Effective mass along ∇x from the ground state's density, in a hexagonal lattice with plane group p3m1

In the infinite continuum, H = −∇² + (∇²√ρ)/√ρ has ground state √ρ, where

ρ = 1 + 0.2 C₁ + 0.2 C₂
C₁ = sin x − sin y − sin(x − y)
C₂ = cos 2x + cos 2y + cos(2x − 2y)

The coordinates are the phases of the reciprocal basis vectors, in which ∇² = ∂x² + ∂x∂y + ∂y². For small k along ∇x the lowest band is φ|k|². Bound φ = m/m*, which is also a mean-field condensate's superfluid fraction at this density.

Bounds are rounded outwards (lower ones down, upper ones up). Percentages come from the printed numbers.

For periodic u, the state √ρ exp(iκ(x + u)) has energy κ²J, where J = ⟨ρ|∇(x + u)|²⟩ is a mean over the cell. The best u is exact to order κ², so φ = min J. Subdividing the cell proves 0.18 ≤ ρ ≤ 1.67, so φ ≥ 0.18. By Cauchy–Schwarz, any conserved current also gives a lower bound. A uniform one gives φ ≥ 1/⟨1/ρ⟩ ≥ 0.83. At fixed x, ρ averages to 1 + 0.2 sin x + 0.2 cos 2x, so the best u(x) gives the harmonic mean of that, φ ≤ 0.952.

Any u has a residual r = ∇·ρ∇(x + u), and correcting it would lower J by exactly ⟨r (−∇·ρ∇)⁻¹ r⟩. Replacing ρ there by its extremes puts the minimum between J − R/0.18 and J − R/1.67, where R = ⟨r (−∇²)⁻¹ r⟩. These 17 waves are needed, with −∇²f = tf:

wave | t | mean square
f₁ = cos x | 1 | 1/2
f₂ = cos y + cos(x − y) | 1 | 1
f₃ = sin 2x | 4 | 1/2
f₄ = sin 2y + sin(2x − 2y) | 4 | 1
f₅ = sin x | 1 | 1/2
f₆ = sin y + sin(x − y) | 1 | 1
f₇ = cos(2x − y) + cos(x + y) | 3 | 1
f₈ = sin(2x − y) + sin(x + y) | 3 | 1
f₉ = cos(x − 2y) | 3 | 1/2
f₁₀ = cos(3x − y) + cos(2x + y) | 7 | 1
f₁₁ = cos(3x − 2y) + cos(x + 2y) | 7 | 1
f₁₂ = cos(2x − 3y) + cos(x − 3y) | 7 | 1
f₁₃ = cos 3x | 9 | 1/2
f₁₄ = cos 3y + cos(3x − 3y) | 9 | 1
f₁₅ = sin(4x − 2y) + sin(2x + 2y) | 12 | 1
f₁₆ = sin 4x | 16 | 1/2
f₁₇ = sin 4y + sin(4x − 4y) | 16 | 1

∇x·∇C₁ = f₁ − 0.5 f₂ and ∇x·∇C₂ = −2 f₃ − f₄. So u = 0 has r = 0.2 f₁ − 0.1 f₂ − 0.4 f₃ − 0.2 f₄ and R = 0.2²×(1/2)/1 + 0.1²×1/1 + 0.4²×(1/2)/4 + 0.2²×1/4 ≈ 0.06000, giving 0.666 ≤ φ ≤ 0.965, which gains nothing from below. Next vary u in f₁, f₂, f₃ and f₄.

−∇·(C₁∇f₁) = f₃ + (1/4) f₆ − (3/4) f₈
−∇·(C₂∇f₁) = −(1/2) f₁ + f₁₁ + (3/2) f₁₃
−∇·(C₁∇f₂) = −f₄ − (1/2) f₅ + (1/4) f₆ + (3/4) f₈
−∇·(C₂∇f₂) = −(1/2) f₂ + f₁₀ + f₁₂ + (3/2) f₁₄
−∇·(C₁∇f₃) = f₁ − (3/2) f₇ + (5/2) f₁₀ − 3 f₁₃
−∇·(C₂∇f₃) = f₄ + 3 f₁₅ + 4 f₁₆
−∇·(C₁∇f₄) = −f₂ + (3/2) f₇ + 3 f₉ − (5/2) f₁₁ − (5/2) f₁₂ + 3 f₁₄
−∇·(C₂∇f₄) = 2 f₃ − f₄ + 3 f₁₅ + 4 f₁₇

With coefficients c₁, c₂, c₃ and c₄, J = 1 − 0.2 c₁ + 0.2 c₂ + 0.4 c₃ + 0.4 c₄ + 0.45 c₁² + 0.2 c₁c₃ + 0.9 c₂² − 0.4 c₂c₄ + 2 c₃² + 0.4 c₃c₄ + 3.8 c₄². Near its minimum, u = 0.25 f₁ − 0.12 f₂ − 0.11 f₃ − 0.05 f₄ has J ≈ 0.9311 and
r = −0.003 f₁ − 0.002 f₂ + 0.01 f₃ − 0.012 f₄ − 0.012 f₅ − 0.0065 f₆ − 0.018 f₇ + 0.0555 f₈ + 0.03 f₉ + 0.079 f₁₀ − 0.075 f₁₁ − 0.001 f₁₂ − 0.141 f₁₃ + 0.066 f₁₄ + 0.096 f₁₅ + 0.088 f₁₆ + 0.04 f₁₇.
Then R ≈ 0.00585 (its largest parts being 19% from f₁₃, 18% from f₈ and 15% from f₁₀), so 0.898 ≤ φ ≤ 0.928. The best u has the symmetry of ∇x·∇ρ, and all such waves up to a cutoff give:

symmetrized waves in u | J ≤ | φ ≥ | φ ≤ | width/(1 − φ) | time
11 with t ≤ 4 | 0.930 | 0.901 | 0.927 | 34% | 1 ms
30 with t ≤ 13 | 0.9239 | 0.9197 | 0.9235 | 4.9% | 0.9 ms
69 with t ≤ 36 | 0.92290 | 0.92260 | 0.92287 | 0.35% | 1 ms
155 with t ≤ 79 | 0.9228249 | 0.9228209 | 0.9228245 | 0.0047% | 7 ms
343 with t ≤ 181 | 0.92282376 | 0.92282373 | 0.92282375 | 2.6×10⁻⁵% | 15 ms

So 1.08363054 ≤ m*/m ≤ 1.08363057. Second order in ρ − 1 gives 1 − 0.06000, which is provably too high, by about 22% of 1 − φ.

Changing the modulation gives:

ρ | second order | certified φ
1 + 0.1 C₁ + 0.1 C₂ | 0.9850 | [0.9836, 0.9837]
1 − 0.1 C₁ − 0.1 C₂ | 0.9850 | [0.9856, 0.9857]
1 + 0.2 C₂ | 0.9700 | [0.9706, 0.9707]
1 + 0.2 C₁ | 0.9700 | [0.9688, 0.9689]